Pb–D stretches of singlet PbH₂, deuterated, with 4 quanta

In singlet PbH₂, take 2 Pb–D bonds that share their Pb atom (with D in place of H), and no other motion. With Δrᵢ a bond's extension and Morse parameters a = 1.27 Å⁻¹, let xᵢ = aᵢΔrᵢ ∈ ℝ, pᵢ = −i∂/∂xᵢ and yᵢ = 1 − exp(−xᵢ). Masses, angles and B3LYP/def2-TZVPP force constants, rounded, give in cm⁻¹

H = 13.6(p₁² + p₂²) + 23300(y₁² + y₂²) − 110y₁y₂.

With eigenvalues E₀ ≤ E₁ ≤ … counted by multiplicity, enclose the cluster E₁₀ to E₁₄, in which the bonds share 4 quanta. All claims are about this model, not about experiment.

Bounds, including derived ones and the highest Ritz value, are rounded outwards (lower ones down, upper ones up), and the fraction paid for each cross term is rounded up. Percentages come from the printed numbers.

Uncoupled, the Morse levels are 1125.842(v + ½) − 13.6(v + ½)². In products of those states the cluster's diagonal energies are 5350.3 for |40⟩, |04⟩; 5431.7 for |31⟩, |13⟩; 5458.8 for |22⟩. Moving one quantum gives elements such as ⟨40|H|31⟩ = −2.4 and ⟨31|H|22⟩ = −3.0; for harmonic bonds 1 and 2 with a single quantum it would be −55/41.39 = −1.3, where 41.39 is √(23300/13.6). The eigenvalues of this block are the usual local-mode estimate, and are not bounds.

To count levels, pay for each cross term out of its two squares (2|ab| ≤ a² + b²). That leaves 1 of the pᵢ² terms and 0.997 of the yᵢ² terms, so H is at least a sum of Morse oscillators with levels 1124.152(v + ½) − 13.6(v + ½)². It gives E₁₀ ≥ 5341.9, which is 8.29 too low. But it has just 15 states with at most 4 quanta, and the lowest of the others, |05⟩, proves E₁₅ ≥ 6330.1.

That is 871 above the highest Ritz value in those 15 products, 5459.45, so Temple's inequality, with that Ritz vector's variance, gives E₁₄ ≥ 5459.42. For the other levels it would divide by spacings inside the cluster. Lehmann's method needs only the outer gap: if (H − λ)(H − 6330.1) is negative on a j-dimensional space, then E_(15−j) > λ. The table gives the distance between Lehmann's and Ritz's bounds before rounding (but with their floating-point margins), for three levels and for the widest in the cluster, which is also given relative to the cluster's spread of 109.

quanta in the basis | functions | E₀ | E₁₀ | E₁₄ | widest | widest/spread | time
≤ 4 | 15 | 7.3×10⁻⁸ | 0.0099 | 0.021 | 0.021 | 0.019% | 20 ms
≤ 6 | 28 | 3.8×10⁻⁸ | 0.00081 | 0.0013 | 0.0015 | 0.0014% | 20 ms
≤ 8 | 45 | 4.7×10⁻⁸ | 8.5×10⁻⁶ | 1.0×10⁻⁵ | 1.8×10⁻⁵ | 1.7×10⁻⁵% | 30 ms
≤ 10 | 66 | 6.3×10⁻⁸ | 1.5×10⁻⁷ | 1.2×10⁻⁷ | 2.3×10⁻⁷ | 2.1×10⁻⁷% | 50 ms

The best enclosures are 1119.02504 ≤ E₀ ≤ 1119.02505 and the following. The last column is the Ritz state's weight on products with all quanta in one bond, uncertified.

level | enclosure | block's eigenvalue | which is | weight
E₁₀ | [5350.18767, 5350.18768] | 5350.19270 | too high | 1.00
E₁₁ | [5350.18867, 5350.18868] | 5350.19372 | too high | 1.00
E₁₂ | [5431.01916, 5431.01917] | 5431.02387 | too high | 0.0009
E₁₃ | [5431.82848, 5431.82849] | 5431.83421 | too high | 0.0009
E₁₄ | [5459.43352, 5459.43353] | 5459.43880 | too high | 6×10⁻⁶

The same calculation encloses the lower clusters. The lowest 2 levels of a cluster span [2.5612, 2.5613] with 1 quantum, [0.29200, 0.29202] with 2, [0.018060, 0.018080] with 3 and [0.000990, 0.001010] with 4. So for these Pb–D bonds the span provably shrinks from 1 to 4 quanta.

Gaps and ratios use the printed bounds unless stated. Intermediate decimals and uncertified values are each rounded from full precision.